Handy–Bessis bounds for the asymmetric double well x⁶ − 6x⁴ − x³

A particle on the whole line has H = ½p² + V, with V = x⁶ − 6x⁴ − x³ and ħ = m = 1. V has a local minimum of −40.4 at x ≈ 2.06; a local minimum of −24.4 at x ≈ −1.93; a local maximum of 4.92×10⁻⁴ at x ≈ −0.125. Bound the lowest level, E₀.

Bounds, including derived ones, are rounded outwards (lower ones down, upper ones up). Widths come from the printed numbers.

The lowest state has no node, so μₜ = ∫xᵗψ dx are the moments of a positive measure. For a test function h, (H − E)h = R with
  R = −0.5h″ + (x⁶ − 6x⁴ − x³ − E)h.
At E = E₀, ∫Rψ dx = 0. Taking h = xᵗ gives
  μₜ₊₆ − 6μₜ₊₄ − μₜ₊₃ − Eμₜ − 0.5t(t − 1)μₜ₋₂ = 0
With μ₀ = 1, in terms of E, μ₁, μ₂, μ₃, μ₄ and μ₅,
  μ₆ = E + μ₃ + 6μ₄
  μ₇ = Eμ₁ + μ₄ + 6μ₅
  μ₈ = 1 + 6E + Eμ₂ + 6μ₃ + 36μ₄ + μ₅
  μ₉ = E + 3μ₁ + 6Eμ₁ + μ₃ + Eμ₃ + 12μ₄ + 36μ₅

Their Hankel matrix must be positive. For instance,
  μ₄μ₆ − μ₅² = Eμ₄ + μ₃μ₄ + 6μ₄² − μ₅² ≥ 0
  μ₆μ₈ − μ₇² = E + 6E² + E²μ₂ + μ₃ + 12Eμ₃ + 6μ₄ + 72Eμ₄ + Eμ₅ − E²μ₁² − 2Eμ₁μ₄ − 12Eμ₁μ₅ + Eμ₂μ₃ + 6Eμ₂μ₄ + 6μ₃² + 72μ₃μ₄ + μ₃μ₅ + 215μ₄² − 6μ₄μ₅ − 36μ₅² ≥ 0
Where that fails, some h has R > 0, which the integral above forbids at E₀. At E = −37,
  h = x⁴ − 8x³ + 23.4x² − 29.65x + 13.86
  h″ = 12x² − 48x + 46.8
  R = x¹⁰ − 8x⁹ + 17.4x⁸ + 17.35x⁷ − 118.54x⁶ + 154.5x⁵ − 16.51x⁴ − 309.86x³ + 859.8x² − 1073.05x + 489.42
R is positive, with minimum 0.055 at x ≈ 2.07. As h > 0 too, the local energy E + R/h exceeds E, and E₀ > −37 (Barta).
At E = −31,
  h = x⁸ − 12x⁷ + 60x⁶ − 163x⁵ + 265.5x⁴ − 275.2x³ + 193.1x² − 94.07x + 25.09
  h″ = 56x⁶ − 504x⁵ + 1800x⁴ − 3260x³ + 3186x² − 1651.2x + 386.2
  R = x¹⁴ − 12x¹³ + 54x¹² − 92x¹¹ − 82.5x¹⁰ + 642.8x⁹ − 1205.9x⁸ + 919.63x⁷ + 973.69x⁶ − 4429.68x⁵ + 7274.03x⁴ − 6926.29x³ + 4393.1x² − 2090.57x + 584.69
R is positive, with minimum 0.0035 at x ≈ 1.79. Here h changes sign at x ≈ 1.52 and 2.48. Kept only where h < 0, so that hR < 0, the test function is a trial state of energy below E, so E₀ < −31.
The table has the best bounds found as more moments are used, each with an exactly checked h. Diagonalization guides the search for E. The interval's width is relative to the first excitation energy, E₁ − E₀ ≈ 13.2.

moments up to | matrix size | E₀ | width | seconds
x⁶ | 4 | ≥ −40.4 | — | 0.02
x⁸ | 5 | ≥ −40.4 | — | 0.04
x¹⁰ | 6 | ≥ −36.2 | — | 0.02
x¹² | 7 | [−35.6, −27.1] | 0.64 | 0.03
x¹⁴ | 8 | [−34.6, −31.4] | 0.24 | 0.04
x¹⁶ | 9 | [−33.62, −31.8] | 0.14 | 0.05
x²⁰ | 11 | [−33.38, −32.97] | 0.031 | 0.06
x²⁴ | 13 | [−33.23, −33.08] | 0.011 | 0.07
x²⁸ | 15 | [−33.177, −33.141] | 0.0027 | 0.1
x³² | 17 | [−33.170, −33.1585] | 8.7×10⁻⁴ | 0.2
x⁴⁰ | 21 | [−33.16278, −33.16206] | 5.5×10⁻⁵ | 0.4

Any positive factor may multiply both the measure and the test function, which changes the recursion. With moments up to x²⁰, and factors scaled to the diagonalized state's size:

factor | E₀ | width
exp(−0.03x²) | [−33.39, −32.99] | 0.030
exp(−0.06x²) | [−33.40, −33.01] | 0.030
exp(−0.16x²) | [−33.43, −33.03] | 0.030
exp(−0.003x⁴) | [−33.38, −32.99] | 0.030
exp(−0.008x⁴) | [−33.37, −33.03] | 0.026
exp(−0.02x⁴) | [−33.35, −33.07] | 0.021

With the factor exp(−0.02x⁴),
  R = −0.5h″ + 0.08x³h′ + (0.9968x⁶ − 6x⁴ − x³ + 0.12x² − E)h
  0.9968μₜ₊₆ − 6μₜ₊₄ − μₜ₊₃ + 0.04(2t + 3)μₜ₊₂ − Eμₜ − 0.5t(t − 1)μₜ₋₂ = 0
At E = −36,
  h = x⁸ − 130x⁵ + 450x⁴ − 370x³ − 180x² + 170x + 100
  h′ = 8x⁷ − 650x⁴ + 1800x³ − 1110x² − 360x + 170
  h″ = 56x⁶ − 2600x³ + 5400x² − 2220x − 360
  R = 0.9968x¹⁴ − 6x¹² − 130.584x¹¹ + 449.32x¹⁰ + 411.184x⁹ − 2713.424x⁸ + 1871.856x⁷ + 1719.68x⁶ − 5653.2x⁵ + 15379.6x⁴ − 12086x³ − 9168x² + 7230x + 3780
R is positive, with minimum 3.3 at x ≈ 2.07. Also h > 0, so E₀ > −36.
At E = −32,
  h = x⁸ − 13.5x⁷ + 78x⁶ − 252x⁵ + 498.7x⁴ − 620.91x³ + 477.26x² − 208.604x + 40.156
  h′ = 8x⁷ − 94.5x⁶ + 468x⁵ − 1260x⁴ + 1994.8x³ − 1862.73x² + 954.52x − 208.604
  h″ = 56x⁶ − 567x⁵ + 2340x⁴ − 5040x³ + 5984.4x² − 3725.46x + 954.52
  R = 0.9968x¹⁴ − 13.4568x¹³ + 71.7504x¹² − 171.1936x¹¹ + 43.36416x¹⁰ + 805.896912x⁹ − 2185.667232x⁸ + 2455.7835328x⁷ + 484.8055008x⁶ − 7229.6636x⁵ + 14889.7008x⁴ − 17430.9968x³ + 12284.93872x² − 4812.598x + 807.732
R is positive, with minimum 6.9×10⁻⁴ at x ≈ 1.83. Here h changes sign at x ≈ 1.46 and 2.51, so E₀ < −32.

moments up to | E₀ with this factor | width | seconds
x⁶ | ≥ −40.2 | — | 0.02
x⁸ | [−39.7, 0.3] | 3.0 | 0.04
x¹⁰ | [−36.5, −1.5] | 2.7 | 0.05
x¹² | [−34.8, −3.0] | 2.4 | 0.05
x¹⁴ | [−34.6, −32.2] | 0.18 | 0.06
x¹⁶ | [−33.57, −32.3] | 0.096 | 0.06
x²⁰ | [−33.35, −33.07] | 0.021 | 0.08
x²⁴ | [−33.189, −33.09] | 0.0075 | 0.1
x²⁸ | [−33.176, −33.154] | 0.0017 | 0.2
x³² | [−33.1646, −33.1588] | 4.4×10⁻⁴ | 0.2
x⁴⁰ | [−33.16248, −33.16215] | 2.5×10⁻⁵ | 0.3

Let E* be the lowest level for V = x⁶ − 3x⁴ − x³. With test functions exp(−0.02x⁴) h,
  R = −0.5h″ + 0.08x³h′ + (0.9968x⁶ − 3x⁴ − x³ + 0.12x² − E)h
  0.9968μₜ₊₆ − 3μₜ₊₄ − μₜ₊₃ + 0.04(2t + 3)μₜ₊₂ − Eμₜ − 0.5t(t − 1)μₜ₋₂ = 0
  μ₆ = (625E − 75μ₂ + 625μ₃ + 1875μ₄)/623
  μ₇ = (625Eμ₁ − 125μ₃ + 625μ₄ + 1875μ₅)/623
  μ₈ = (389375 + 1171875E − 140625μ₂ + 389375Eμ₂ + 1171875μ₃ + 3406600μ₄ + 389375μ₅)/388129
At E = −6,
  h = x⁴ − 6x³ + 12x² − 9x + 3.1
  h′ = 4x³ − 18x² + 24x − 9
  h″ = 12x² − 36x + 24
  R = 0.9968x¹⁰ − 5.9808x⁹ + 8.9616x⁸ + 8.0288x⁷ − 26.46992x⁶ + 12.84x⁵ + 9.06x⁴ − 40.9x³ + 66.372x² − 36x + 6.6
R is positive, with minimum 0.12 at x ≈ 1.54. Also h > 0, so E* > −6.
At E = 2,
  h = x² − 0.3x − 3
  h′ = 2x − 0.3
  h″ = 2
  R = 0.9968x⁸ − 0.29904x⁷ − 5.9904x⁶ − 0.1x⁵ + 9.58x⁴ + 2.94x³ − 2.36x² + 0.6x + 5
R is positive, with minimum 0.12 at x ≈ −1.59. Here h changes sign at x ≈ −1.59 and 1.89, so E* < 2.
Moments up to x⁴⁰ put E* in [−3.488580, −3.48847], and E* − E₀ in [29.67357, 29.67401].